Choosing moments to bound the energy of a six-site piece of the triangular lattice in the Hubbard model

The sites, with one orbital each, lie on a triangular grid:

 1       2
   3   4   5
         6

The seven nearest-neighbour bonds are 3–4–5–6, 1–3, 2–4, 2–5 and 4–6. The Hamiltonian is H = −t Σ hᵢⱼ + U Σ nᵢ↑nᵢ↓, where hᵢⱼ = Σσ (c†ᵢσ cⱼσ + h.c.) hops along a bond. Here t = 1 and U = 8, so energies are in units of t.

E₀ is the lowest energy of this finite lattice model with four electrons. Which of nine families of constraints raise a lower bound on it most cheaply?

Bounds are rounded outwards (lower ones down, upper ones up). Unless stated otherwise, gaps and percentages come from the printed numbers.

The one-electron levels are −2.706, −1.056, 0, 0.560, 1.350 and 1.851, so four free electrons close a shell below a gap of 1.056, at a total of −7.52. With the interaction, the best determinant found, which breaks spin symmetry with |n↑ − n↓| up to 0.96, gives E₀ ≤ −3.8206, and a numerical eigenvector of spin 0 over 225 determinants gives E₀ ≤ −4.8990. Their difference, 1.0784, serves as the correlation energy.

A ground state makes the matrix ⟨A†B⟩ positive semidefinite for A, B in any list of operators, and has ⟨A†(Σnᵢ − 4)⟩ = 0, so the least ⟨H⟩ under these conditions is a lower bound. The first list has 1, cᵢσ, nᵢ, nᵢ↑nᵢ↓, cᵢ↑cᵢ↓, the spins Sᵢ and their adjoints. Averaging over spin rotations and the symmetry (2↔6) leaves 86 unknown moments, and the bound is −7.5213. No state has the optimal moments found. They make site 3 empty, single and double with probabilities p₀ = 0.000, p₁ = 1.000 and p₂ = 0.000, for which Cauchy–Schwarz limits √(⟨h₁₃⟩² + ⟨h₃₄⟩²) to √(8p₁)(√p₀ + √p₂) = 0.00, yet they have √(1.835² + 0.772²) = 1.99.

At site 5 the equations of motion are
  [c₅↑, H] = −c₂↑ − c₄↑ − c₆↑ + 8n₅↓c₅↑,
  [n₅↓c₅↑, H] = 8n₅↓c₅↑ − (n₅↓c₂↑ − S⁻₅c₂↓ + c†₂↓c₅↑c₅↓) − (n₅↓c₄↑ − S⁻₅c₄↓ + c†₄↓c₅↑c₅↓) − (n₅↓c₆↑ − S⁻₅c₆↓ + c†₆↓c₅↑c₅↓).
They suggest some of these nine candidates, each taken together with adjoints, spin-rotated images and i ↔ j:
- Hubbard operators: nᵢ↓cᵢ↑ on the 6 sites
- bond hops: c†ᵢσ cⱼσ′ on the 7 bonds
- spin-dressed electrons: Sᶻᵢcⱼ↑ + S⁻ᵢcⱼ↓ on the 7 bonds
- pair-dressed holes: c†ⱼ↓cᵢ↑cᵢ↓ on the 7 bonds
- spin-3/2 operators: S⁺ᵢcⱼ↓ on the 7 bonds
- exchange operators: Sᵢ·Sⱼ on the 7 bonds
- distant spin dressings: Sᶻᵢcₖ↑ + S⁻ᵢcₖ↓ on the 5 pairs i, k two bonds apart
- distant pair dressings: c†ₖ↓cᵢ↑cᵢ↓ on the 5 pairs i, k two bonds apart
- three-site density matrices: ρ ⪰ 0 on the 8 connected triples

Each round tries every candidate left. The table gives the share of the remaining gap that it closes, and in brackets the moments that it adds. Of those that close at least 2% and a third of the round's largest share, the best per added moment is kept. A row ends when its family is kept. We stop after six rounds. Figures for sets whose bounds aren't printed use unrounded values.

candidate | round 1 | round 2 | round 3 | round 4 | round 5 | round 6
Hubbard operators | 70% (32)
bond hops | 65% (98) | 31% (88) | 12% (69) | 8% (55) | 6% (31) | 3% (31)
spin-dressed electrons | 0% (93) | 81% (106)
pair-dressed holes | 57% (82) | 19% (106) | 32% (143) | 24% (165) | 49% (103)
spin-3/2 operators | 0% (76) | 0% (66) | 15% (18) | 2% (8) | 1% (8) | 0% (8)
exchange operators | 0% (44) | 0% (44) | 1% (41) | 1% (32) | 0% (16) | 0.2% (16)
distant spin dressings | 0% (56) | 36% (66) | 43% (104)
distant pair dressings | 6% (50) | 12% (67) | 11% (107) | 10% (122) | 19% (98) | 30% (104)
three-site density matrices | 81% (382) | 83% (356) | 77% (294) | 75% (278)

round | added | moments | largest block | seconds for the kept set | E₀ ≥ | gap/correlation energy
1 | Hubbard operators | 118 | 10 | 0.04 | −5.6750 | 72%
2 | spin-dressed electrons | 224 | 20 | 0.1 | −5.0471 | 14%
3 | distant spin dressings | 328 | 27 | 0.2 | −4.9837 | 7.9%
4 | three-site density matrices | 606 | 27 | 0.6 | −4.9204 | 2.0%
5 | pair-dressed holes | 709 | 37 | 0.9 | −4.9099 | 1.0%
6 | distant pair dressings | 813 | 44 | 0.8 | −4.9066 | 0.70%

The spin-dressed electrons work together with the Hubbard operators: they raise the bound by under 0.001 in round 1, but by 0.6279 in round 2. Once the spin-dressed electrons are in, the gain from three-site density matrices falls from 0.644 to 0.114. Leaving one family out of the final set multiplies its gap by 10 (Hubbard operators), 7.3 (spin-dressed electrons), 1.85 (distant spin dressings), 5.3 (three-site density matrices), 2.3 (pair-dressed holes) and 1.43 (distant pair dressings).

Here are some uncertified moments of the optima found, beside the symmetry-averaged trial state's. Spin correlations are left out where the energy needn't fix them yet.

moment | round 1 | round 2 | round 6 | trial state
⟨n₁⟩ | 0.648 | 0.757 | 0.938 | 0.953
⟨n₂⟩ | 0.759 | 0.656 | 0.502 | 0.489
⟨n₃⟩ | 0.675 | 0.733 | 0.889 | 0.904
⟨n₄⟩ | 0.588 | 0.612 | 0.595 | 0.591
⟨n₅⟩ | 0.571 | 0.585 | 0.574 | 0.574
⟨n₁↑n₁↓⟩ | 0.002 | 0.010 | 0.020 | 0.021
⟨n₂↑n₂↓⟩ | 0.013 | 0.011 | 0.008 | 0.008
⟨n₃↑n₃↓⟩ | 0.002 | 0.015 | 0.030 | 0.031
⟨n₄↑n₄↓⟩ | 0.020 | 0.026 | 0.026 | 0.026
⟨n₅↑n₅↓⟩ | 0.015 | 0.019 | 0.022 | 0.022
⟨h₁₃⟩ | 1.242 | 0.947 | 0.922 | 0.922
⟨h₂₄⟩ | 0.815 | 0.778 | 0.787 | 0.792
⟨h₂₅⟩ | 0.897 | 0.874 | 0.921 | 0.926
⟨h₃₄⟩ | 0.607 | 0.667 | 0.643 | 0.630
⟨h₄₅⟩ | 0.917 | 0.864 | 0.846 | 0.846
⟨S₁·S₃⟩ | – | −0.299 | −0.574 | −0.600
⟨S₂·S₄⟩ | – | −0.105 | −0.087 | −0.086
⟨S₂·S₅⟩ | – | −0.116 | −0.128 | −0.131
⟨S₃·S₄⟩ | – | −0.068 | −0.054 | −0.054
⟨S₄·S₅⟩ | – | −0.132 | −0.130 | −0.129

With the multipliers checked in interval arithmetic, the families kept give −4.9066 ≤ E₀ ≤ −4.8990. For other values of U, here is the bracket with the first list and Hubbard operators, and the share of it that one more family closes.

U | −8 | −2 | 1 | 2 | 4 | 16
E₀ ≤ | −18.191 | −9.361 | −6.855 | −6.334 | −5.621 | −4.360
E₀ ≥ | −18.568 | −9.473 | −6.895 | −6.494 | −6.071 | −5.403
bond hops | 15% | 38% | 48% | 50% | 40% | 29%
spin-dressed electrons | 26% | 63% | 84% | 87% | 88% | 73%
pair-dressed holes | 31% | 45% | 44% | 46% | 32% | 14%
spin-3/2 operators | 0% | 0% | 0% | 0% | 0% | 0%
exchange operators | 0% | 0% | 0% | 0% | 0% | 0%
distant spin dressings | 11% | 40% | 50% | 50% | 45% | 28%
distant pair dressings | 12% | 30% | 14% | 15% | 16% | 10%
three-site density matrices | 76% | 76% | 81% | 84% | 85% | 80%